Local energies for the spin-3/2 XXZ model on an open chain of three sites

The bonds ⟨ij⟩ are 1–2, 2–3. H = Σ J [SᵢˣSⱼˣ + SᵢʸSⱼʸ + Δ SᵢᶻSⱼᶻ], in the sector whose total Sᶻ is N below its maximum. Enclose the lowest eigenvalue E₀ for
  (a) N = 4; J = 4; Δ = 1/2
  (b) N = 4; J = 4; Δ = 4

Bounds are rounded outwards (lower ones down, upper ones up). Percentages come from the rounded numbers as printed.

(a) Turn site 2 by π about z, which reverses the sign of the transverse terms (Marshall). Label each site by its number m of steps down from Sᶻ = 3/2, and write each coefficient as ψ times the root of the product of the binomial coefficients C(3, m). No off-diagonal element is positive, so by Perron–Frobenius some ground state is nonnegative and has every symmetry. Up to the site permutation (1 3), the amplitudes (with their weights) are ψ₁ on 310 (6), ψ₂ on 301 (6), ψ₃ on 220 (18), ψ₄ on 211 (54), ψ₅ on 202 (9), ψ₆ on 130 (6), ψ₇ on 121 (27). The weight w counts the configurations that share an amplitude, times that product. H is symmetric for the squared norm Σ wψ², and ⟨H⟩ = Σ wψ(Hψ)/Σ wψ². On the amplitudes, H acts as
  (Hψ)₁ = −6ψ₂ − 12ψ₃
  (Hψ)₂ = −6ψ₁ − 3ψ₂ − 18ψ₄
  (Hψ)₃ = −4ψ₁ − ψ₃ − 12ψ₄ − 4ψ₆
  (Hψ)₄ = −2ψ₂ − 4ψ₃ − 4ψ₅ − 8ψ₇
  (Hψ)₅ = −24ψ₄ − 3ψ₅
  (Hψ)₆ = −12ψ₃ − 6ψ₆ − 18ψ₇
  (Hψ)₇ = −16ψ₄ − 4ψ₆ − ψ₇
The row sums are −18, −27, −21, −18, −27, −36, −21, so E₀ ≥ −36 (Gershgorin).

For any positive ψ, the lowest level is a weighted average of the entry-by-entry ratios Hψ/ψ, as the overlap of ψ with that nonnegative ground state shows. So the least ratio is a lower bound (Barta), while ⟨H⟩ is an upper bound. ψ = (3, 4, 3, 3, 4, 5, 3) gives Hψ = (−60, −84, −71, −60, −84, −120, −71), with ratios of about −20, −21, −23.67, −20, −21, −24, −23.67. The least gives E₀ ≥ −24, and ⟨H⟩ = (−1080 − 2016 − 3834 − 9720 − 3024 − 3600 − 5751)/(54 + 96 + 162 + 486 + 144 + 150 + 243) = −1935/89 ≤ −21.7415.

ψ = (6, 8, 7, 6, 8, 13, 7) gives Hψ = (−132, −168, −155, −132, −168, −288, −155), with ratios of about −22, −21, −22.14, −22, −21, −22.15, −22.14. The least gives E₀ ≥ −288/13 ≥ −22.1539, and ⟨H⟩ = (−4752 − 8064 − 19530 − 42768 − 12096 − 22464 − 29295)/(216 + 384 + 882 + 1944 + 576 + 1014 + 1323) ≤ −21.9228.

ψ = (15, 19, 18, 15, 19, 34, 18) gives Hψ = (−330, −417, −394, −330, −417, −744, −394), with ratios of about −22, −21.95, −21.89, −22, −21.95, −21.88, −21.89. The least gives E₀ ≥ −22, and ⟨H⟩ = (−29700 − 47538 − 127656 − 267300 − 71307 − 151776 − 191484)/(1350 + 2166 + 5832 + 12150 + 3249 + 6936 + 8748) ≤ −21.9327.

Hence −22 ≤ E₀ ≤ −21.9327, a gap of 0.42% of the trial energy's depth below the best unsymmetrized configuration (at −6). Numerically (uncertified) E₀ ≈ −21.9329, so the lower bound has over 99% of the slack.

(b) Now
  (Hψ)₁ = −6ψ₂ − 12ψ₃
  (Hψ)₂ = −6ψ₁ − 24ψ₂ − 18ψ₄
  (Hψ)₃ = −4ψ₁ − 8ψ₃ − 12ψ₄ − 4ψ₆
  (Hψ)₄ = −2ψ₂ − 4ψ₃ − 4ψ₅ − 8ψ₇
  (Hψ)₅ = −24ψ₄ − 24ψ₅
  (Hψ)₆ = −12ψ₃ − 48ψ₆ − 18ψ₇
  (Hψ)₇ = −16ψ₄ − 4ψ₆ − 8ψ₇
The row sums are −18, −48, −28, −18, −48, −78, −28, so E₀ ≥ −78.

ψ = (1, 1, 1, 1, 1, 6, 1) gives Hψ = (−18, −48, −48, −18, −48, −318, −48), with ratios −18, −48, −48, −18, −48, −53, −48. The least gives E₀ ≥ −53, and ⟨H⟩ = (−108 − 288 − 864 − 972 − 432 − 11448 − 1296)/(6 + 6 + 18 + 54 + 9 + 216 + 27) = −321/7 ≤ −45.8571.

ψ = (1, 1, 2, 1, 1, 17, 2) gives Hψ = (−30, −48, −100, −30, −48, −876, −100), with ratios of about −30, −48, −50, −30, −48, −51.53, −50. The least gives E₀ ≥ −876/17 ≥ −51.5295, and ⟨H⟩ = (−180 − 288 − 3600 − 1620 − 432 − 89352 − 5400)/(6 + 6 + 72 + 54 + 9 + 1734 + 108) ≤ −50.7149.

ψ = (2, 2, 7, 2, 2, 67, 7) gives Hψ = (−96, −96, −356, −96, −96, −3426, −356), with ratios of about −48, −48, −50.86, −48, −48, −51.13, −50.86. The least gives E₀ ≥ −3426/67 ≥ −51.1344, and ⟨H⟩ = (−1152 − 1152 − 44856 − 10368 − 1728 − 1377252 − 67284)/(24 + 24 + 882 + 216 + 36 + 26934 + 1323) ≤ −51.0816.

Hence −51.1344 ≤ E₀ ≤ −51.0816, a gap of 1.7% of the trial energy's depth below the best unsymmetrized configuration (at −48). Numerically E₀ ≈ −51.0856, so the lower bound has 92% of the slack.